A wire network of seven cells at flux 1/6 per square

1 · · ·
2 3 4 ·
5 6 4 7

Equal digits mark the unit squares of one cell, and thin wires follow the cells' outlines. With f = 1/6 flux quanta per square, bound the lowest eigenvalue λ of (−i d/ds − a)², where a is the vector potential along a wire and junctions are Kirchhoff. In a superconductor, λ sets the Little–Parks shift of Tc.

Bounds are rounded outwards (lower ones down, upper ones up). Percentages come from the printed bounds.

From the picture's lower left corner, the junctions are at A(0, 2), B(1, 2), C(2, 2), D(0, 1), E(1, 1), F(2, 1), G(3, 1), H(1, 0), I(2, 0), J(3, 0). A ring of length P whose flux is δ from an integer costs at least (2πδ/P)². Share out each wire's kinetic energy among rings:

cells enclosed | wires | P | flux | level | share | share×level ≥
1 | AB AB′ | 4 | 1/6 | π²/144 | 1/2 | 0.0342
5 | DE DH EH | 4 | 1/6 | π²/144 | 1/6 | 0.0114
7 | GJ GJ′ | 4 | 1/6 | π²/144 | 2/3 | 0.0456
1, 2 | AB′ AD BE DE | 6 | 1/3 | π²/81 | 1/3 | 0.0406
3, 4 | BC BE CG EF FI GJ IJ | 8 | 1/2 | π²/64 | 1/6 | 0.0257
4, 6 | CF CG EF EH GJ HI IJ | 8 | 1/2 | π²/64 | 1/6 | 0.0257
4, 7 | CF CG FI GJ′ IJ | 8 | 1/2 | π²/64 | 1/3 | 0.0514
1, 2, 5 | AB′ AD BE DH EH | 8 | 1/2 | π²/64 | 1/6 | 0.0257
2, 3, 5 | AB AD BC CF DH EF EH | 8 | 1/2 | π²/64 | 1/6 | 0.0257
2, 3, 6 | AB AD BC CF DE EH FI HI | 8 | 1/2 | π²/64 | 1/6 | 0.0257
2, 5, 6 | AB AD BE DH EF FI HI | 8 | 1/2 | π²/64 | 1/6 | 0.0257
3, 5, 6 | BC BE CF DE DH FI HI | 8 | 1/2 | π²/64 | 1/6 | 0.0257

No wire's shares may exceed 1 in all, and each wire collects share×level from every ring through it. The phase θ is for later.

wire | cells beside it | ℓ | θ = 2πf∫x dy | share used | cost per probability
AB | 1, 2 | 1 | 0 | 1 | 0.0342 + 0.0257 + 0.0257 + 0.0257 = 0.1113
AB′ | 1 | 3 | −π/3 | 1 | 0.0342 + 0.0406 + 0.0257 = 0.1005
AD | 2 | 1 | 0 | 1 | 0.0406 + 0.0257 + 0.0257 + 0.0257 + 0.0257 = 0.1434
BC | 3 | 1 | 0 | 2/3 | 0.0257 + 0.0257 + 0.0257 + 0.0257 = 0.1028
BE | 2, 3 | 1 | −π/3 | 1 | 0.0406 + 0.0257 + 0.0257 + 0.0257 + 0.0257 = 0.1434
CF | 3, 4 | 1 | −2π/3 | 1 | 0.0257 + 0.0514 + 0.0257 + 0.0257 + 0.0257 = 0.1542
CG | 4 | 2 | −π | 2/3 | 0.0257 + 0.0257 + 0.0514 = 0.1028
DE | 2, 5 | 1 | 0 | 5/6 | 0.0114 + 0.0406 + 0.0257 + 0.0257 = 0.1034
DH | 5 | 2 | 0 | 5/6 | 0.0114 + 0.0257 + 0.0257 + 0.0257 + 0.0257 = 0.1142
EF | 3, 6 | 1 | 0 | 2/3 | 0.0257 + 0.0257 + 0.0257 + 0.0257 = 0.1028
EH | 5, 6 | 1 | −π/3 | 5/6 | 0.0114 + 0.0257 + 0.0257 + 0.0257 + 0.0257 = 0.1142
FI | 4, 6 | 1 | −2π/3 | 1 | 0.0257 + 0.0514 + 0.0257 + 0.0257 + 0.0257 = 0.1542
GJ | 4, 7 | 1 | −π | 1 | 0.0456 + 0.0257 + 0.0257 = 0.0970
GJ′ | 7 | 3 | −4π/3 | 1 | 0.0456 + 0.0514 = 0.0970
HI | 6 | 1 | 0 | 2/3 | 0.0257 + 0.0257 + 0.0257 + 0.0257 = 0.1028
IJ | 4 | 1 | 0 | 2/3 | 0.0257 + 0.0257 + 0.0514 = 0.1028

The cheapest wire bounds the whole, so λ ≥ 0.0970, set by GJ and GJ′. From above, London's trial state has constant modulus. If its phase winds (0, 0, 0, 1, 0, 0, 0) times around the cells, its loop currents 2πj obey Kirchhoff's equations, with lengths as resistances and winding − flux as the source:

4j₁ − j₂ = −1/6
−j₁ + 4j₂ − j₃ − j₅ = −1/6
−j₂ + 4j₃ − j₄ − j₆ = −1/6
−j₃ + 6j₄ − j₆ − j₇ = 1 − 1/3
−j₂ + 4j₅ − j₆ = −1/6
−j₃ − j₄ − j₅ + 4j₆ = −1/6
−j₄ + 4j₇ = −1/6

Thus j ≈ (−0.0644, −0.0909, −0.0549, 0.0901, −0.0774, −0.0522, −0.0192), and Σj×(right side) ≈ 0.1199. Times 4π², over the total length 22, this gives λ ≤ 0.2152. The windings (0, 0, 0, 0, 0, 0, 0) give the next-lowest value, 0.2511.

Solving on each wire gives an exact count. The levels below k² number Σ⌊kℓ/π⌋ plus the negative pivots of the Hermitian matrix with diagonal Σ cot kℓ and off-diagonals −Σexp(iθ)/sin kℓ.

Here every kℓ is below π, so only the pivots count.

k | pivots, A to J | count
0.4209 | 4.79, 5.00, 4.16, 3.46, 5.05, 3.66, 2.67, 2.54, 2.75, 0.00020 | 0
0.421 | 4.78, 5.00, 4.16, 3.46, 5.05, 3.66, 2.66, 2.54, 2.74, −0.0022 | 1

The count gives 0.177156 ≤ λ ≤ 0.177241. The rings reach 55% of that upper bound, and London's exceeds it by 21%.

The three methods at this and other fields:

flux f | rings' bound, best shares | λ | London's bound | windings
1/12 | 0.0353 | 0.0618 to 0.0619 | 0.0628 | (0, 0, 0, 0, 0, 0, 0)
1/6 | 0.100 | 0.177156 to 0.177241 | 0.216 | (0, 0, 0, 1, 0, 0, 0)
1/4 | 0.123 | 0.236 to 0.237 | 0.332 | (0, 0, 0, 1, 0, 0, 0)
1/3 | 0.0978 | 0.284 to 0.285 | 0.396 | (0, 1, 0, 1, 0, 0, 0)
5/12 | 0.0872 | 0.329 to 0.330 | 0.450 | (0, 1, 0, 1, 0, 1, 0)
1/2 | 0.154 | 0.350 to 0.351 | 0.500 | (0, 1, 0, 1, 0, 1, 1)